Sum-rule bounds on the frontier π polarizability of the resorufin anion

The resorufin anion, C₁₂H₆NO₃⁻, has the SMILES O=c1ccc2nc3ccc([O-])cc3oc-2c1, whose order numbers its heavy atoms. It is held planar, with these (y, z) in Å and their images under y → −y: O1 (−4.74, −1.34), C2 (−3.65, −0.73), C3 (−3.59, 0.74), C4 (−2.41, 1.42), C5 (−1.15, 0.74), N6 (0, 1.43), C12 (2.36, −1.41), C13 (1.19, −0.70), O14 (0, −1.39). Hydrogens lie on the outer bisectors, with C–H = 1.09 Å. Ĥ is the Coulomb Hamiltonian of 8 of its 18 valence π electrons (102 electrons in all are frozen) in 9 orbitals: π₆² π₇² π₈² π₉² of Hartree–Fock (RHF) in 6-31G, and the lowest 5 of the 7 virtual π combinations closest to the STO-3G space. Its rounded integrals define a finite-basis problem, not the continuum one. Energies are in Eh, with totals counted from E(RHF) = −736.647 Eh. The Fock levels are π₆ −0.262, π₇ −0.247 (19% each on C3 and C9), π₈ −0.208 (25% each on C12 and C16), π₉ −0.124 (19% each on C5 and C7), π₁₀ 0.190 (27% on N6), π₁₁ 0.327 (19% each on C13 and C15), π₁₂ 0.354 (19% each on C4 and C8), π₁₃ 0.367 (13% each on C4 and C8) and π₁₄ 0.426 (18% each on C10 and C2). Percentages are uncertified weights of orbitals on atoms and, below, of vectors in excitations i → a of the RHF determinant (only the largest are listed).

ψ is the lowest of 2676 ¹A₁ states (in C₂v). An excited state n, at ω above it, has strength s = |⟨n|Y|ψ⟩|², where Y sums the electrons' coordinates. Bound α_yy = 2Σs/ω, and likewise α_zz, in atomic units, from the sums m_k = Σsωᵏ, which are expectation values in ψ, and a sharp floor under ω. Bounds are rounded outwards. Widths are taken from the printed bounds; other table entries, intermediate steps and diagnostics use unrounded values.

Y takes ψ into 2616 excited ¹B₂ states, as 68% π₉ → π₁₀ and 13% π₈ → π₁₁. The lowest (83% π₉ → π₁₀) has ω ≥ Δ = 0.167. Both ψ and Δ come from an untimed diagonalization, and are then verified. The sums are m₀ = 27.5399, m₁ = 6.88211, m₂ = 2.16951 and m₃ = 0.879822. Putting every ω at Δ gives Unsöld's α_yy ≤ 2m₀/Δ = 55.080/0.167 ≈ 330. The mean is a₁ = m₁/m₀ = 0.24990, so by convexity α_yy ≥ 55.080/0.24990 ≈ 220. With the variance b₁² = m₂/m₀ − a₁² ≈ 0.016329, the worst case is a 2×2 matrix with elements a₁, b₁ and a* that has one level at Δ. That needs a* = 0.167 + 0.016329/(0.24990 − 0.167) ≈ 0.3640, so α_yy ≤ 55.080/(0.24990 − 0.016329/0.3640) ≈ 269. From m₃ the true element is a₂ ≈ 0.5010, and 55.080/(0.24990 − 0.016329/0.5010) ≈ 253 is a lower bound again. In general the sums through m_2k fix k Lanczos steps, and α_yy = 2m₀/(a₁ − b₁²/(a₂ − b₂²/…)). As the derivatives of 1/ω alternate in sign, this is too low when cut off after a_k (Gauss), and too high when closed by the a* that puts a pole at Δ (Radau):
k | a_k | b_k | a* | α_yy ≥ | ≤ | width/middle
1 | 0.2499 | 0.1278 | 0.3640 | 220 | 269 | 20%
2 | 0.5010 | 0.2687 | 0.6938 | 253 | 264 | 4.3%
3 | 0.9021 | 0.3970 | 0.9238 | 260.9 | 263.2 | 0.88%
4 | 1.191 | 0.4456 | 0.9095 | 262.53 | 263.01 | 0.18%
5 | 1.359 | 0.5783 | 0.9116 | 262.82 | 262.96 | 0.053%
6 | 1.489 | 0.6644 | 0.9312 | 262.893 | 262.939 | 0.017%

The 6 steps take 35 ms. At k = 2, Gauss puts the rounded strengths 23.42 at 0.196 and 4.12 at 0.555, and Radau 18.00 at 0.167, 9.16 at 0.386 and 0.38 at 0.892. The uncertified spectrum's main lines are 17.6 at 0.167 (83% π₉ → π₁₀), 4.90 at 0.335 (56% π₈ → π₁₁) and 1.14 at 0.381 (48% π₇ → π₁₁). Radau's pole at Δ gives 82% of its bound, and the real level 80% of α_yy. The upper side has 8.9% of the unrounded slack. The oscillator strengths sum to 2m₁ = 13.8, against 8 active electrons, and Kirkwood's continuum formula 4m₀²/8 = 379.2 is no lower bound here: it exceeds the upper one.

Z takes ψ into 2675 excited ¹A₁ states, as 33% π₉ → π₁₁, 19% π₇ → π₁₀ and 19% π₆ → π₁₂. The lowest (68% π₈ → π₁₀) has ω ≥ Δ = 0.216. Here m₀ = 7.779, so α_zz ≤ 15.56/0.216 ≈ 72.1, and then:
k | a_k | b_k | a* | α_zz ≥ | ≤ | width/middle
1 | 0.3886 | 0.09695 | 0.2705 | 40.0 | 44.0 | 9.5%
2 | 0.5346 | 0.2506 | 0.4537 | 41.93 | 42.65 | 1.7%
3 | 0.8389 | 0.3417 | 0.5191 | 42.26 | 42.42 | 0.38%
4 | 1.149 | 0.4422 | 0.5264 | 42.316 | 42.350 | 0.080%

By each table's last row, the difference α_yy − α_zz lies in [220.543, 220.623], and its sign is settled at k = 1. At a frequency ν < 0.167, 2/ω becomes 1/(ω − ν) + 1/(ω + ν). At k = 6, the ν² coefficient of α_yy lies in [7892, 7913], and α_yy(ν) in:
ν | k = 1 | k = 2 | k = 6
0.05 | [229, 292] | [270, 286] | [284.47, 284.59]
0.1 | [262, 401] | [337, 388] | [383.44, 384.28]
0.15 | [344, 1243] | [589, 1173] | [1109, 1146]